Casimir inequalities for the spin-(½, 1, ½, ½) Heisenberg chain with bond pattern J, J, J′, J′

Each cell n ∈ ℤ has spins aₙ, bₙ, cₙ and dₙ of lengths ½, 1, ½ and ½ (ħ = 1), and

H = Σₙ [aₙ·bₙ + bₙ·cₙ + 2 (cₙ·dₙ + dₙ·aₙ₊₁)].

Bound the ground-state energy per cell, e, in exact rationals by adding angular momenta.

Bounds and percentage ranges are rounded outwards (lower ends down, upper ends up). The gap and percentages come from the printed bounds.

Averaged over n, let x = ⟨aₙ·bₙ + bₙ·cₙ⟩/2 and y = ⟨cₙ·dₙ + dₙ·aₙ₊₁⟩/2, so that e = 2x + 4y. A block here is two groups of spins, with one coupling inside each and one between them. The pairs in a group of total length A add up to [A(A + 1) − Σs(s + 1)]/2, and groups of lengths A ≥ B have a scalar product in [−B(A + 1), AB]. A block's lowest level, averaged over its images under the lattice's symmetries, is a linear inequality on the means, and a linear program combines these.

Single bonds give x ≥ −1 and y ≥ −3/4, so e ≥ −2 − 3 = −5.

Blocks of three spins:
- c₁·(b₁ + d₁) ≥ −½×(3/2 + 1), so x + y ≥ −5/4 (the last optimum had −7/4).
- d₁·(c₁ + a₂) ≥ −½×(1 + 1), so y ≥ −1/2 (was −3/4).
Then e = 2(x + y) + 2y ≥ −5/2 − 1 = −7/2 = −3.5. An optimal point is x = −3/4, y = −1/2. Such blocks of four, five or six gain nothing in x and y alone.

All two-group blocks of up to six among seven consecutive spins (ordered a₁, b₁, c₁, d₁, a₂, …), with 15 unknowns, stay at −7/2.

From above, take products of blocks in which two groups at full length are coupled to their least total spin. The projection theorem gives the moments, and a bond between blocks has their product. Periods of 1 and 2 cells were searched.
- Single spins, repeated every cell: point a₁, c₁ up and b₁, d₁ down. Then x = −1/2 and y = −1/4, so e ≤ −2.
- Pairs, repeated every cell: couple b₁ with a₁ to total spin ½, pointing up, so that ⟨a₁·b₁⟩ = −1, ⟨bᶻ₁⟩ = 2/3 and ⟨aᶻ₁⟩ = −1/6; couple c₁ with d₁ to a singlet, so that ⟨c₁·d₁⟩ = −3/4. Then x = (−1 + 0)/2 = −1/2 and y = (−3/4 + 0)/2 = −3/8, so e ≤ −5/2 = −2.5.
- Up to five spins, repeated every two cells: couple b₁ + d₁ + b₂ (spin 5/2) with c₁ + a₂ (spin 1) to total spin 3/2, pointing down, so that, for example, ⟨c₁·d₁⟩ = −7/20, ⟨b₁·c₁⟩ = −7/10, ⟨dᶻ₁⟩ = −21/50, ⟨bᶻ₁⟩ = −21/25 and ⟨cᶻ₁⟩ = 3/10; couple c₂ + a₃ (spin 1) with d₂ to total spin ½, pointing up, so that, for example, ⟨c₂·d₂⟩ = −1/2, ⟨cᶻ₂⟩ = 1/3 and ⟨dᶻ₂⟩ = −1/6. Then x = (−2×7/25 − 2×7/10)/4 = −49/100 and y = (−2×7/20 − 2×1/2)/4 = −17/40, so e ≤ −67/25 = −2.68.

Numerically, locally translation-invariant density matrices on 10 spins certify e ≥ −3.2282 (1 s for the best cluster tried), and a matrix-product state of bond dimension 32 certifies e ≤ −3.2191 (0.5 s). The gap between the rational bounds −7/2 and −67/25 is 0.820, about 25% of |e| ≈ 3.2191. By the numerical bounds, the rational lower bound's own error is 33 to 35% of that gap.

The matrix-product state has x = −0.7154 and y = −0.4471 (uncertified). Its excess over −7/2 is the sum of each inequality's slack times its multiplier:

inequality | slack | multiplier | product
x + y ≥ −5/4 | 0.0875 | 2 | 0.1750
y ≥ −1/2 | 0.0529 | 2 | 0.1058

These products, from the rounded means, add up to 0.2808.

With coupling J on the y bonds, e = 2x + 2Jy. The inequalities above give:

J | optimal x, y | e ≥
0 to 1 | −1, −1/4 | −2 − (1/2)J
1 to 4 | −3/4, −1/2 | −3/2 − J